Onsager's bound for 90 ions in an anisotropic harmonic trap

90 classical point ions move in three dimensions: 50 of kind A (charge q = 1) and 40 of kind B (charge q = 8). A pair at distance r has the energy qq′/r, and the trap gives each particle q(x² + 2y² + 2z²)/2. Enclose the lowest energy E₀.

Bounds are rounded outwards (lower ones down, upper ones up), and the balanced spring constants down. Gaps come from the printed bounds, and shares of the gap are rounded so that they add up.

Onsager's idea is to smear each charge over a ball of radius a. By Newton's theorem that can only lower the repulsions, and it adds the self-energy 3q²/(5a). The result is a charged fluid, whose energy is convex in its density, so it can't lie below the fluid's equilibrium.

The fluid. A uniform ellipsoid with charge Q = 370 cancels the trap if its semi-axes have the product 3Q/5 = 222 and its depolarizing factors are 1/5, 2/5 and 2/5. The semi-axes X, Y, Z = 8.78705, 5.02638, 5.02638 balance spring constants of 0.99999, 1.99999, 1.99999, just below the true ones, which keeps the bound valid. Its energy is 0.9Q² R_F(X², Y², Z²) = 123210 × 0.1606035 ≈ 19787.96, with Carlson's elliptic integral.

Smearing also raises a particle's trap energy by (1/2)qa². The two costs are least at a³ = (3/5)q, when the ball has the fluid's density, and then total 0.9q²/a. The table uses the unrounded a.
kind | a | cost each | cost in all
A | 0.8434 | 1.06707 | 53.35
B | 1.6869 | 34.14618 | 1365.85
Subtracting 1419.20 gives E₀ ≥ 18368.7.

The best of 300 numerical descents gives 18368.7 ≤ E₀ ≤ 18384.3. Smearing adds 189.2 to each of its second moments Σqx², which the table compares with the fluid's.
axis | fluid's edge | farthest particle | fluid's moment | crystal's | smeared crystal's
x | 8.79 | 8.14 | 5714 | 5528 | 5717
y | 5.03 | 4.62 | 1870 | 1682 | 1871
z | 5.03 | 4.33 | 1870 | 1682 | 1871

Overlapping balls account for 13.3% of the gap (uncertified, from unrounded values): 29 AA pairs within 1.69, the closest at 1.30 (0.2%); 162 AB pairs within 2.53, the closest at 2.04 (2.6%) and 121 BB pairs within 3.37, the closest at 2.80 (10.5%). The rest is the smeared crystal's energy above the fluid's. Relative to the correlation energy, 1404, by which the crystal undercuts the 19787.96 of the fluid, the gap is 1.1%. Other shapes, each at its best size, do no better:
smearing | lower bound | gap
hollow spheres | 18297.8 | 6.2%
Gaussian clouds | 18320.6 | 4.5%
balls of one radius, 1.618 | 18335.7 | 3.5%

By the virial theorem the trap holds a third of E₀, so in any ground state its energy is between 6122.9 and 6128.1.